A ground-state bootstrap for a spin-½ chain of period two with XYY, XXX, ZX and YY terms

Each cell n ∈ ℤ has two spins ½, with Pauli matrices (Xₙ, Yₙ, Zₙ) and (X′ₙ, Y′ₙ, Z′ₙ), and

H = Σₙ [X′ₙYₙ₊₁Y′ₙ₊₁ + XₙX′ₙXₙ₊₁ + Z′ₙXₙ₊₁ + 0.5 YₙY′ₙ].

Without a trial state, bound ⟨YₙYₙ₊₁⟩ and the energy per cell, e, in every translation-invariant ground state.

Bounds are rounded outwards (lower ones down, upper ones up). Widths and percentages come from the printed bounds.

A ground state is stationary and no local operator A can lower its energy, so ⟨[H, A]⟩ = 0 and ⟨A†[H, A]⟩ ≥ 0. For example,

[H, Xₙ] = 2i(−0.5ZₙY′ₙ − X′ₙ₋₁ZₙY′ₙ),
[H, Zₙ] = 2i(−Z′ₙ₋₁Yₙ + 0.5XₙY′ₙ − Xₙ₋₁X′ₙ₋₁Yₙ + X′ₙ₋₁XₙY′ₙ − YₙX′ₙXₙ₊₁),
[H, X′ₙ] = 2i(−0.5YₙZ′ₙ + Y′ₙXₙ₊₁ − X′ₙ₋₁YₙZ′ₙ),
[H, Z′ₙ] = 2i(0.5YₙX′ₙ + X′ₙ₋₁YₙX′ₙ − XₙY′ₙXₙ₊₁ − Y′ₙYₙ₊₁Y′ₙ₊₁).

A semidefinite program over locally translation-invariant density matrices on five spins (ordered 1, 1′, 2, …) gives only ⟨YₙYₙ₊₁⟩ ≥ −1. Each line adds one equation, or the real part of one inequality, rescaled and with its strings translated to the origin. It was picked for its gain and brevity, from up to 12 violated ones tried at that step. Its value at the previous optimum and the program's new bound follow.
- A = X′₁ − iY′₁X₂: ⟨Y₁Y′₁ + 2Z′₁X₂ + X₁X′₁X₂ + X′₁Y₂Y′₂⟩ ≤ −2 (was 0.00), and now ⟨YₙYₙ₊₁⟩ ≥ −0.932.
- A = Y₁Z′₁Z₂: ⟨X′₁Z₂ − 2Y₁Y₂ − 2Z₁Y′₁Y₂ + 2X′₁X′₂Z₃ + Y₁Z′₁X₂Y′₂ + 2Z′₁Z₂Z′₂Z₃ + 2X₁X′₁Z₂Z′₂Z₃ − 2Y₁Z′₁Y₂X′₂X₃⟩ = 0 (was 2.39), and now ⟨YₙYₙ₊₁⟩ ≥ −0.877.
- A = X₁X′₁Y₂: ⟨Z₁ + X₁X′₁Z₂X′₂X₃⟩ = 0 (was 0.38), and now ⟨YₙYₙ₊₁⟩ ≥ −0.864.
- A = Y′₁X₂: ⟨2X′₁ − 2X₁Z′₁ + Y′₁Z₂Y′₂⟩ = 0 (was 0.40), and now ⟨YₙYₙ₊₁⟩ ≥ −0.853.

Starting afresh from ⟨YₙYₙ₊₁⟩ ≤ 1:
- A = X′₁ − iY′₁X₂: ⟨Y₁Y′₁ + 2Z′₁X₂ + X₁X′₁X₂ + X′₁Y₂Y′₂⟩ ≤ −2 (was 0.00), and now ⟨YₙYₙ₊₁⟩ ≤ 0.938.
- A = Y₁Z′₁Z₂: ⟨X′₁Z₂ − 2Y₁Y₂ − 2Z₁Y′₁Y₂ + 2X′₁X′₂Z₃ + Y₁Z′₁X₂Y′₂ + 2Z′₁Z₂Z′₂Z₃ + 2X₁X′₁Z₂Z′₂Z₃ − 2Y₁Z′₁Y₂X′₂X₃⟩ = 0 (was −2.26), and now ⟨YₙYₙ₊₁⟩ ≤ 0.873.
- A = Y′₁X₂: ⟨2X′₁ − 2X₁Z′₁ + Y′₁Z₂Y′₂⟩ = 0 (was 0.98), and now ⟨YₙYₙ₊₁⟩ ≤ 0.826.
- A = X₁Y′₁: ⟨Z₁ + 2X′₁Z₂ − 2Z′₁X₂ + 2X₁X′₁X₂ − 2X₁Z′₁Y₂Y′₂⟩ = 0 (was 0.78), and now ⟨YₙYₙ₊₁⟩ ≤ 0.804.

Starting afresh from e ≤ 2.045:
- A = X′₁ − 2Z₂ − iZ′₁Y₂: ⟨3Y₁Y′₁ − 2X′₁Z₂ − 4Y′₁Y₂ + 6Z′₁X₂ − Y₁Y₂ + 9X₁X′₁X₂ + 7X′₁Y₂Y′₂ − 4Y′₁Z₂Y′₂ − 2X′₁Y₂Y₃ + 4Z′₁X′₂X₃⟩ ≤ −4 (was 23.19), and now e ≤ 0.750.
- A = 2X′₁ − 2iY′₁X₂ + iZ′₁Y₂: ⟨9Y₁Y′₁ + 8X′₁Z₂ + 8Y′₁Y₂ + 18Z′₁X₂ + 4Y₁Y₂ + 10X₁X′₁X₂ + 12X′₁Y₂Y′₂ + 8X′₁Y₂Y₃⟩ ≤ −16 (was 23.63), and now e ≤ −0.331.
- A = 2X′₁Z₂ − 2Y′₁Y₂ − Z′₁X₂: ⟨5Y₁Y′₁ − 2Y₁Y₂ − 2Y′₁Y′₂ + 13X₁X′₁X₂ + 4X₁Z′₁Z₂ + 13X′₁Y₂Y′₂ + 8Y′₁Z₂Y′₂ − 4X′₁Y₂Y₃ − 8Z′₁X′₂X₃⟩ ≤ 0 (was 14.94), and now e ≤ −0.502.

The state may be averaged over complex conjugation and over the Pauli strings that commute with H, which settles many equations. With the remaining ones that fit the window (for single strings A within it), and the inequalities of all A on k adjacent spins, the bounds are as follows. Widths are those of e, relative to the estimate |e| ≈ 2.01 from the trial state below.

spins | k | equations | ⟨YₙYₙ₊₁⟩ | e | width / |e| | time
4 | 1 | 3 | −1 to 1 | −2.250 to 0.001 | 112% | 0.09 s
5 | 2 | 14 | −0.787 to 0.754 | −2.0370 to −1.122 | 46% | 0.5 s
6 | 3 | 66 | −0.155 to 0.326 | −2.012 to −1.860 | 7.6% | 11 s

A matrix-product state of bond dimension 32 has ⟨YₙYₙ₊₁⟩ = 0.1855 and proves e ≤ −2.01. On five spins:

conditions | ⟨YₙYₙ₊₁⟩
equations only | −1 to 1
equations, k = 1 | −1 to 1
equations, k = 2 | −0.787 to 0.754
e ≤ −2.01 only | −0.221 to 0.460
equations, k = 2, e ≤ −2.01 | −0.146 to 0.392

The interval from commutators, of width 1.541, is 2.3 times wider than the one from the trial energy, of width 0.681. On five spins positivity alone gives e ≥ −2.0446, and commutators raise that to −2.0370, closing about 22% of its gap to −2.01. Without a trial state, the best bounds are −0.155 ≤ ⟨YₙYₙ₊₁⟩ ≤ 0.326 and −2.012 ≤ e ≤ −1.860. They come from the first table's row for six spins. The programs' certificates are not printed.